Relaxation rate of a birth–death process with self-repressed production

A count n = 0, 1, 2, … rises by one at rate b(n) = 0.1n(n − 1) + 40/(n + 2) (pairwise autocatalysis + self-repressed production) and falls by one at rate d(n) = 0.02n(n − 1)(n − 2) + 0.2n(n + 3) (three-body loss + recombination with an excess partner). Bound the generator's gap Δ, with no cut-off on n.

Bounds are rounded outwards (lower ones down, upper ones up), and the constant B in Hardy's inequality is rounded up. Percentages come from the printed bounds.

For any observable f, the differences f(n+1) − f(n) decay under a tridiagonal matrix whose row n is −d(n), a(n) = b(n) + d(n+1), −b(n+1). Constants drop out, so its lowest level is Δ. A positive trial vector with successive ratios v(n) gives Chen's Barta-type bound Δ ≥ inf κ(n), κ = a(n) − d(n)/v(n−1) − b(n+1)v(n).
With v = 1, κ = (3n⁴ + 22n³ + 93n² + 242n + 2240)/[50(n + 2)(n + 3)], and runs 112/15, 13/3, 3.32, 232/75, 3.27, 26/7, …. Its least value is at n = 3, so Δ ≥ 232/75.

From π(n+1)/π(n) = b(n)/d(n+1), the equilibrium π runs 0.00042, 0.010, 0.070, 0.19, 0.27, 0.23, 0.14, 0.060, 0.021, 0.0064, …, with median 4. Hardy's inequality gives Δ ≥ 1/(4B), where B is the largest product of a tail's probability and the resistance Σ1/(πb) between it and the median. From the unrounded π, the largest on each side are 0.272 × 0.607 for n ≤ 3 and 0.225 × 1.03 for n ≥ 6. So Δ ≥ 1/(4 × 0.232) ≥ 1.07.

To force κ ≥ x, take p(n) = b(n+1)v(n) from the pivots p(n) = a(n) − x − b(n)d(n)/p(n−1):
n | b | d | a | p at x = 3.61, rounded down | at 3.63, up
0 | 20 | 0 | 20.8 | 17.1 | 17.2
1 | 40/3 | 0.8 | 46/3 | 11 | 11.1
2 | 10.2 | 2 | 13.92 | 8.45 | 8.46
3 | 8.6 | 3.72 | 14.68 | 7.28 | 7.27
4 | 118/15 | 6.08 | 256/15 | 6.88 | 6.86
5 | 54/7 | 9.2 | 732/35 | 6.98 | 6.94
6 | 8 | 13.2 | 26.2 | 7.46 | 7.36
7 | 389/45 | 18.2 | 7417/225 | 8.26 | 7.96
8 | 9.6 | 24.32 | 41.28 | 9.4 | 8.32
9 | 596/55 | 31.68 | 2818/55 | 11.1 | 6.35
10 | 37/3 | 40.4 | 944/15 | 14.4 | −19.1
11 | 183/13 | 50.6 | 4971/65 | – | –
As p(10) ≥ b(11), continue with v = 1. Then κ(11 + j) − 3.61 ≥ (6j⁴ + 308j³ + 5633j² + 42745j + 113018)/[100(j + 13)(j + 14)] ≥ 0, so Δ ≥ 3.61. The pivot −19.1 shows that a finite block has a level at or below 3.63, so Δ ≤ 3.63.

The same two tests, with x optimized:
pivots kept | tail v | Δ ≥ | Δ ≤ | width over the best upper bound | seconds
2 | 1 | 3.09 | 13.9 | 299% | 0.1
4 | 1 | 3.22 | 7.03 | 105% | 0.1
6 | 1 | 3.37 | 4.53 | 32% | 0.1
9 | 1 | 3.603 | 3.674 | 2.0% | 0.1
11 | 1 | 3.6176 | 3.6232 | 0.15% | 0.1
13 | 1 | 3.61872 | 3.61901 | 0.0080% | 0.1
15 | 1 | 3.61876 | 3.61879 | <0.001% | 0.1

So 3.61876 ≤ Δ ≤ 3.61879, a width of under 0.001% of the upper bound. Hardy reaches 30% of that bound, and v = 1 reaches 85%. The test function n has ⟨b⟩/Var n ≈ 8.33/2.27, about 1.01 times that bound (uncertified).